When does the square well first bind in the d wave? Pointwise and averaged bounds

Take H = −∇² − g v(r) (ħ = 1, mass ½) in the continuum in three dimensions, with v(r) = 1 for r < 1 and v = 0 beyond. Bound states with ℓ = 2 appear at g = g₁, g₂, …. Write the radial function at zero energy as r²f, and bound g₁ by iterating from f₀ = 1 − 5r²/7. Compare the start 1 − 5r⁴/9, and the case of ℓ = 3.

Bounds are rounded outwards (lower ones down, upper ones up), and Temple's parameter ρ is rounded down. Errors and gaps come from the printed numbers.

Let h = Gf be the bounded solution of −h″ − 6h′/r = v f on r ≤ 1 with h′(1) = −5h(1), which joins on to the radial function 1/r³ outside. G has a positive kernel and eigenvalues 1/gⱼ, so g₁ lies between the extremes of f/Gf for any positive f (Collatz–Wielandt). Put fₙ₊₁ = Gfₙ.

v f₀ = 1 − 5r²/7
f₁ = 9/140 − r²/14 + 5r⁴/252
f₀/f₁ has its minimum 1/(9/140) = 140/9 ≈ 15.556 at r = 0, and has its maximum (2/7)/(4/315) = 45/2 = 22.5 at r = 1. Indeed f₀ − (140/9)f₁ = 25r²(9 − 7r²)/567 ≥ 0.
v f₁ = 9/140 − r²/14 + 5r⁴/252
f₂ = 19/5400 − 9r²/1960 + r⁴/504 − 5r⁶/16632
f₁/f₂ has its minimum (9/140)/(19/5400) = 2430/133 ≈ 18.271 at r = 0, and has its maximum (4/315)/(74/121275) = 770/37 ≈ 20.811 at r = 1.
v f₂ = 19/5400 − 9r²/1960 + r⁴/504 − 5r⁶/16632
f₃ = 21059/116424000 − 19r²/75600 + r⁴/7840 − r⁶/33264 + 5r⁸/1729728
f₂/f₃ has its minimum (19/5400)/(21059/116424000) = 409640/21059 ≈ 19.452 at r = 0, and has its maximum (74/121275)/(236/7882875) = 2405/118 ≈ 20.381 at r = 1. Then f₄ is found in the same way, but not written out.

G is symmetric, so aᵢ₊ⱼ = ∫₀¹ r⁶ v fᵢ fⱼ dr depends only on i + j, and each aₖ/aₖ₊₁ is a Rayleigh quotient above g₁.
a₀ = 1/7 − 10/63 + 25/539 = 148/4851 ≈ 0.03050917
a₁ = 9/980 − 23/1764 + 125/19404 − 25/22932 = 472/315315 ≈ 0.001496916, a₀/a₁ = 2405/118 ≈ 20.38136
a₂ = 19/37800 − 47/59535 + 65/135828 − 25/189189 + 5/349272 = 22024/297972675 ≈ 0.00007391282, a₁/a₂ = 55755/2753 ≈ 20.25245
a₃ = 13232/3618239625 ≈ 3.657027×10⁻⁶, a₂/a₃ = 234005/11578 ≈ 20.21118
a₄ ≈ 1.8106267×10⁻⁷, a₃/a₄ = 169386140/8386459 ≈ 20.19758

Temple's inequality needs a number ρ ≤ g₂. Here Tr G = ∫₀¹ r v dr/5 = 1/10 = 0.1, so g₁ ≤ a₁/a₂ ≤ 20.26 gives g₂ ≥ 1/(1/10 − 1/20.26) ≥ 19.7, which is no use, being below g₁. Likewise Tr G² = 1/350 ≈ 0.0028571 gives g₂ ≥ 48.7. With ρ = 48.7, g₁ ≥ (ρaₖ₊₁ − aₖ)/(ρaₖ₊₂ − aₖ₊₁) if the numerator is positive, and k = 0 gives about 0.0423906/0.00210264. The row for fₙ gives the extremes of fₙ₋₁/fₙ, and then Temple's lower and Rayleigh's upper bound from the unrounded moments up to a₂ₙ, each pair with its relative gap.

iterate | least ratio | greatest | gap/g₁ | Temple | Rayleigh | gap/g₁
f₁ | 15.5 | 22.5 | 35% | 20.160 | 20.253 | 0.46%
f₂ | 18.2 | 20.82 | 13% | 20.1879 | 20.1976 | 0.048%
f₃ | 19.45 | 20.39 | 4.7% | 20.19042 | 20.19151 | 0.0054%
f₄ | 19.92 | 20.253 | 1.6% | 20.190694 | 20.190818 | 0.00061%

A validated node count gives 20.1907285 < g₁ < 20.1907286, and g₂ ≈ 59.68. Measured from the middle of that interval, the last step divided the least ratio's error by 2.7 and Rayleigh's by 8.7. Knowing g₂ ≥ 59.6 would raise Temple's bound at f₂ to 20.19060, and cut its error from 0.014% to 0.00064%.

Starting instead from f₀ = 1 − 5r⁴/9:
v f₀ = 1 − 5r⁴/9
f₁ = 11/135 − r²/14 + 5r⁶/594
f₀/f₁ has its minimum 1/(11/135) = 135/11 ≈ 12.273 at r = 0, and has its maximum (4/9)/(64/3465) = 385/16 = 24.0625 at r = 1. Indeed f₀ − (135/11)f₁ = 5r²(2673 − 1694r² − 315r⁴)/15246 ≥ 0.
v f₁ = 11/135 − r²/14 + 5r⁶/594
f₂ = 1327/277200 − 11r²/1890 + r⁴/504 − 5r⁸/61776
f₁/f₂ has its minimum (11/135)/(1327/277200) = 67760/3981 ≈ 17.021 at r = 0, and has its maximum (64/3465)/(28/32175) = 1040/49 ≈ 21.224 at r = 1.
a₀ = 1/7 − 10/99 + 5/243 = 1168/18711 ≈ 0.06242317
a₁ = 11/945 − 1/126 − 1/243 + 100/27027 − 25/90882 = 1888/626535 ≈ 0.003013399, a₀/a₁ = 80665/3894 ≈ 20.71520
a₂ = 1327/1940400 − 11/17010 − 337/5488560 + 11/44226 − 307/3891888 + 25/10563696 ≈ 0.0001480078, a₁/a₂ = 14242305/699533 ≈ 20.35973
So a₁/a₂ gives g₁ ≤ 20.36, an error of 0.84% instead of 0.31%, and f₁/f₂ lies between 17.0 and 21.3, a gap of 21% instead of 13%.

For ℓ = 3, the radial function is r³f, −h″ − 8h′/r = v f with h′(1) = −7h(1), and aᵢ₊ⱼ = ∫₀¹ r⁸ v fᵢ fⱼ dr. From f₀ = 1 − 7r²/9:
v f₀ = 1 − 7r²/9
f₁ = 11/252 − r²/18 + 7r⁴/396
f₀/f₁ has its minimum 1/(11/252) = 252/11 ≈ 22.909 at r = 0, and has its maximum (2/9)/(4/693) = 77/2 = 38.5 at r = 1. Indeed f₀ − (252/11)f₁ = 49r²(11 − 9r²)/1089 ≥ 0.
v f₁ = 11/252 − r²/18 + 7r⁴/396
f₂ = 181/116424 − 11r²/4536 + r⁴/792 − 7r⁶/30888
f₁/f₂ has its minimum (11/252)/(181/116424) = 5082/181 ≈ 28.077 at r = 0, and has its maximum (4/693)/(94/567567) = 1638/47 ≈ 34.851 at r = 1.
a₀ = 1/9 − 14/99 + 49/1053 = 188/11583 ≈ 0.01623068
a₁ = 11/2268 − 29/3564 + 217/46332 − 49/53460 = 584/1216215 ≈ 0.0004801783, a₀/a₁ = 4935/146 ≈ 33.80137
a₂ = 181/1047816 − 68/205821 + 101/416988 − 14/173745 + 49/4725864 = 68584/4776076305 ≈ 0.00001435990, a₁/a₂ = 286671/8573 ≈ 33.43882
a₃ ≈ 4.311800×10⁻⁷, a₂/a₃ = 3420627/102710 ≈ 33.30374
a₄ ≈ 1.296721×10⁻⁸, a₃/a₄ = 56079660/1686527 ≈ 33.25156
Tr G² = 1/882 ≈ 0.0011338 and g₁ ≤ a₁/a₂ ≤ 33.44 allow ρ = 64.6. Temple's quotient at f₂ is about 0.0000134943/(4.06502×10⁻⁷), so the moments give 33.196 ≤ g₁ ≤ 33.252, while f₁/f₂ lies between 28.0 and 34.9. These gaps are 0.17% and 21% of the node count's g₁ ≈ 33.22.